Is there a complete gap above band 2 of a hexagonal lattice with plane group p6?

An atom in the infinite continuum has H = −∇² + V with

V = [cos x + cos y + cos(x − y)] − 0.8 [cos(2x − y) + cos(x − 2y) + cos(x + y)] − [cos 2x + cos 2y + cos(2x − 2y)] − 0.8 [cos(3x − y) + cos(2x − 3y) + cos(x + 2y)].

The coordinates are the phases bᵢ·r of the cell's reciprocal basis, so ∇² = ∂x² + ∂x∂y + ∂y², with energies in units of ħ²b₁²/2m. Reciprocal vectors G = (h, j) have integer entries, and |G|² = h² + hj + j². Bound Δ = min E₃(k) − max E₂(k), over the whole Brillouin zone of the primitive cell.

Bounds are rounded outwards (lower ones down, upper ones up), and squared distances are rounded up. Percentages and bounds on Δ come from the printed numbers, unless marked “before rounding” or “by slope”.

Term by term V ≥ −(1×3 + 0.8×3 + 1×3 + 0.8×3) = −10.8, and subdividing the cell proves V ≥ v = −4.81. Treated as separate oscillators (uncertified), the wells give no gap above band 2, to the digits shown.

well at (in units of π) | per primitive cell | V | curvatures κ | quanta √(2κ) | lowest level
(0, 0) | 1 | −4.80 | 16.5, 16.5 | 5.74, 5.74 | 0.94
(0.26, 0.99) | 6 | −3.15 | 4.73, 9.03 | 3.08, 4.25 | 0.52

Symmetry and time reversal leave 1/6 of the zone, a triangle with corners Γ = (0, 0), K′ = (2/3, −1/3) and K = (1/3, 1/3), where |k|² ≤ 1/3. Plane waves up to a cutoff give upper bounds. On the rest H(k) ≥ d(G) = (|G| − |k|max)² − 4.81. If every d exceeds −0.3, subtracting Σ V|G⟩⟨G|V/(d + 0.3) over them (Schur) gives a lower matrix, whose levels below −0.3 are lower bounds at every k. Where a coarse search puts the edges, the two matrices give:

G² up to | waves | least d | E₂ at Γ | E₃ at K′
3 | 13 | (√4 − 0.577)² − 4.81 ≈ −2.8 | ≤ −0.338, no lower bound | ≤ −0.092, no lower bound
4 | 19 | (√7 − 0.577)² − 4.81 ≈ −0.5 | ≤ −0.474, no lower bound | ≤ −0.217, no lower bound
13 | 55 | (√16 − 0.577)² − 4.81 ≈ 6.9 | [−0.5432, −0.5406] | [−0.409, −0.390]
27 | 97 | (√28 − 0.577)² − 4.81 ≈ 17.4 | [−0.54190, −0.54178] | [−0.40034, −0.40000]
49 | 187 | (√52 − 0.577)² − 4.81 ≈ 39.2 | [−0.541857, −0.541855] | [−0.400252, −0.400250]

With 187 waves, the symmetry points and corners show that Δ ≤ −0.4 + 0.542 = 0.142:

k | levels for V = 0 | lower bands, roughly | E₂ | E₃
Γ | 0, 1 (×6) | −1.19 | [−0.542, −0.541] | [−0.385, −0.384]
M = (1/2, 0) | 1/4 (×2), 3/4 (×2) | −1.07 | [−0.917, −0.916] | [−0.392, −0.391]
K′ | 1/3 (×3) | −1.00 | [−1.002, −1.001] | [−0.401, −0.400]

In between, use that H(k) − |k|² is affine in k. Cut the domain into six cells and freeze the two lowest states of each centre. Their top Ritz value is at least E₂ and convex in k, so the corners prove E₂ ≤ −0.515:

corners | top Ritz value there
Γ, (1/12, −1/24), (1/12, 1/12) | −0.515, −0.564, −0.631
(1/12, −1/24), (1/6, −1/12), (1/12, 1/12) | −0.573, −0.638, −0.618
(1/12, 1/12), (1/6, −1/12), (1/6, 1/6) | −0.648, −0.593, −0.778
(1/6, −1/12), (1/3, −1/6), (1/6, 1/6) | −0.635, −0.760, −0.713
(1/6, 1/6), (1/3, −1/6), K | −0.783, −0.657, −0.934
(1/3, −1/6), K′, K | −0.755, −0.890, −0.763

For E₃, cut the domain afresh, and in each cell add to the lower matrix a large multiple of the projector on the centre's two lowest states. That has rank two, so the least eigenvalue μ is still at most E₃. For any point c, μ − |k − c|² is concave in k, so its least value at the corners bounds the whole cell. With rounded entries this gives E₃ ≥ −0.465:

corners | μ there | c | squared distance to c | least difference
Γ, (1/3, −1/6), (1/6, 1/6) | −0.440, −0.433, −0.429 | (0.15, −0.01) | 0.022, 0.030, 0.035 | −0.464
(1/6, 1/6), (1/3, −1/6), (1/3, 1/12) | −0.426, −0.454, −0.396 | (0.28, −0.06) | 0.039, 0.009, 0.032 | −0.465
(1/6, 1/6), (1/3, 1/12), K | −0.396, −0.407, −0.418 | (0.29, 0.25) | 0.033, 0.023, 0.013 | −0.431
(1/3, −1/6), (1/2, 0), (1/3, 1/12) | −0.431, −0.393, −0.410 | (0.35, −0.09) | 0.008, 0.045, 0.028 | −0.439
(1/3, −1/6), K′, (1/2, 0) | −0.402, −0.424, −0.427 | (0.54, −0.16) | 0.045, 0.025, 0.021 | −0.449
(1/3, 1/12), (1/2, 0), K | −0.396, −0.417, −0.433 | (0.4, 0.2) | 0.026, 0.030, 0.014 | −0.447

Conversely, E₂ ≥ −0.54185602 at Γ and E₃ ≤ −0.40025065 at K′, so Δ ≤ 0.14160537. The slack is the distance to that, as a share of its size. Now bisect the worst cell repeatedly, each half keeping its parent's bound if that is better. Here the corner values and distances aren't rounded. For comparison, the last column uses only that √(E + 4.81) has slope at most 1 in k, with at least as many cells.

cells | max E₂ ≤ | min E₃ ≥ | Δ ≥ | slack | time | Δ ≥, by slope
1 + 1 | −0.437 | −0.602 | −0.165 | 217% | 24 ms | −2.287
6 + 6 | −0.515 | −0.463 | 0.052 | 63% | 0.2 s | −1.122
24 + 24 | −0.541 | −0.419 | 0.122 | 14% | 0.7 s | −0.425
24 + 100 | −0.5418 | −0.4015 | 0.1403 | 0.92% | 2.2 s | −0.076
24 + 400 | −0.54185575 | −0.40025126 | 0.14160449 | 0.00062% | 8.3 s | 0.046

So 0.14160449 ≤ Δ ≤ 0.14160537, and the gap is complete. Before rounding, the cutoff's uncertainty in the two levels behind the upper bound makes up 80% of this interval. Discarding the cells whose bounds rule them out puts the maximum within 0.00029 of Γ and the minimum within 0.033 of K′, up to symmetry, so the gap is indirect.

The same proof at other depths gives:

V scaled by | max E₂ | min E₃ | Δ
0.25 | [0.653, 0.654] | [0.472, 0.473] | [−0.182, −0.180]
0.5 | [0.274, 0.275] | [0.343, 0.344] | [0.068, 0.070]
0.75 | [−0.126, −0.125] | [0.013, 0.014] | [0.138, 0.140]
1 | [−0.54185602, −0.54185575] | [−0.40025126, −0.40025065] | [0.14160449, 0.14160537]

The gap opens between 0.25 and 0.5 times this depth.